Freezing one spin at a time: a lower bound for a nine-site piece of the square lattice in the Hubbard model

The sites, with one orbital each, lie on a square grid:

 1   2   3
 4   5   6
 7   8   9

The 12 nearest-neighbour bonds are 1–2–3, 4–5–6, 7–8–9, 1–4, 2–5, 3–6, 4–7, 5–8 and 6–9. The Hamiltonian is H = −t Σ hᵢⱼ + U Σ nᵢ↑nᵢ↓, where hᵢⱼ = Σσ (c†ᵢσ cⱼσ + h.c.) hops along a bond. Here t = 1 and U = 8, so energies are in units of t.

We bound E₀, the lowest energy of this finite lattice model with eight electrons, from below using only 9×9 matrices.

Bounds are rounded outwards (lower ones down, upper ones up), unless marked “about”. Gaps and percentages come from the printed numbers.

The one-electron levels are ±2.828, ±1.414 (twice) and 0 (three times), so eight free electrons leave an open shell, with two in the three orbitals at 0. Minimizing the one-body part and the interaction separately gives about −11.31. From above, the best determinant found, which breaks spin symmetry with |n↑ − n↓| up to 0.93, gives −3.882 and a Lanczos vector of spin 0 over 15,876 determinants gives E₀ ≤ −5.041, a correlation energy of 1.159.

Every multiplet has a state with four electrons of each spin. Write H = H↑ + H↓, where H↑ has the up spins' one-body terms and half of the interaction. The down electrons don't move in H↑ (a Falicov–Kimball model), so its minimum is found by freezing them on four sites, raising those by 4, and filling the lowest four levels. H↓ has the same minimum. There are 126 patterns, in 23 symmetry classes, and all were bounded in interval arithmetic in <0.01 s. These are the lowest eight and the highest two. A bond is cut if just one of its ends holds a frozen electron.

frozen on | equivalent patterns | bonds cut | moving electrons there | energy ≥
{1, 3, 7, 9} | 1 | 8 | 0.24 | −3.2392
{1, 3, 5, 7} | 4 | 10 | 0.30 | −3.1539
{2, 3, 4, 7} | 4 | 6 | 0.22 | −3.1024
{1, 2, 3, 7} | 8 | 5 | 0.19 | −3.0033
{1, 2, 4, 6} | 8 | 7 | 0.24 | −2.9311
{1, 3, 4, 5} | 8 | 7 | 0.25 | −2.9008
{2, 4, 6, 7} | 8 | 9 | 0.27 | −2.8957
{1, 3, 6, 7} | 8 | 7 | 0.21 | −2.8632
{2, 3, 6, 7} | 4 | 6 | 0.35 | −2.4143
{2, 4, 6, 8} | 1 | 12 | not unique | −2.3631

With {1, 3, 7, 9} frozen, the filled levels are −2.340, −0.449 (twice) and 0, and the next is 1.378. Before rounding, the filled levels add up to the table's first energy, so E₀ ≥ 2×(−3.2392) = −6.4784. That closes 77% of the distance from −11.31 to the upper bound and leaves 124% of the correlation energy.

Nothing yet makes the frozen and the moving electrons share one density, as the two spins do at Sᶻ = 0 in any multiplet. Adding Σ wᵢ(nᵢ↑ − nᵢ↓) to H↑ and subtracting it from H↓ leaves H unchanged, and keeps the halves mirror images. A moving electron now pays wᵢ and a frozen one −wᵢ. The table gives mean densities per spin and site for the pattern above, each rounded on its own, and tuned values of w, with w₁ = 0.

equivalent sites | frozen | moving | trial state | w
1, 3, 7, 9 | 1 | 0.06 | 0.44 | 0
2, 4, 6, 8 | 0 | 0.84 | 0.45 | 0.06
5 | 0 | 0.40 | 0.47 | 0.11

lowest patterns now | bonds cut | filled levels' sum ≥ | Σw over the pattern | energy ≥
{1, 3, 5, 7} | 10 | −2.9485 | 0.11 | −3.0585
{2, 3, 4, 7} | 6 | −2.9283 | 0.12 | −3.0483
{2, 4, 5, 6} | 7 | −2.7538 | 0.29 | −3.0438
{1, 3, 7, 9} | 8 | −2.9939 | 0 | −2.9939
{1, 2, 4, 6} | 7 | −2.7997 | 0.18 | −2.9797
{2, 4, 6, 7} | 9 | −2.7718 | 0.18 | −2.9518

So E₀ ≥ 2×(−3.0585) = −6.1170, and the gap shrinks by 25%, to 93% of the correlation energy. For other U and electron numbers N the same steps give:

U | N | a lowest pattern at w = 0 | bonds cut | E₀ ≥ | with tuned w | E₀ ≤ (determinant)
−4 | 8 | {2, 4, 6, 8} | 12 | −22.929 | −22.566 | −21.098
0.5 | 8 | {1, 3, 5, 7} | 10 | −10.748 | −10.681 | −10.515
2 | 8 | {1, 3, 5, 7} | 10 | −9.336 | −9.098 | −8.224
4 | 8 | {1, 3, 5, 7} | 10 | −7.968 | −7.639 | −5.775
16 | 8 | {1, 3, 7, 9} | 8 | −5.382 | −4.951 | −3.006
8 | 2 | {1} | 2 | −5.465 | −5.209 | −4.678
8 | 4 | {3, 7} | 4 | −8.040 | −7.651 | −6.363
8 | 6 | {1, 2, 3} | 3 | −8.361 | −8.071 | −5.853
8 | 10 | {2, 4, 5, 6, 8} | 8 | 1.521 | 1.883 | 4.118
8 | 12 | {1, 2, 3, 4, 5, 6} | 3 | 15.639 | 15.929 | 18.147
8 | 14 | {2, 3, 4, 5, 6, 7, 8} | 4 | 31.960 | 32.349 | 33.637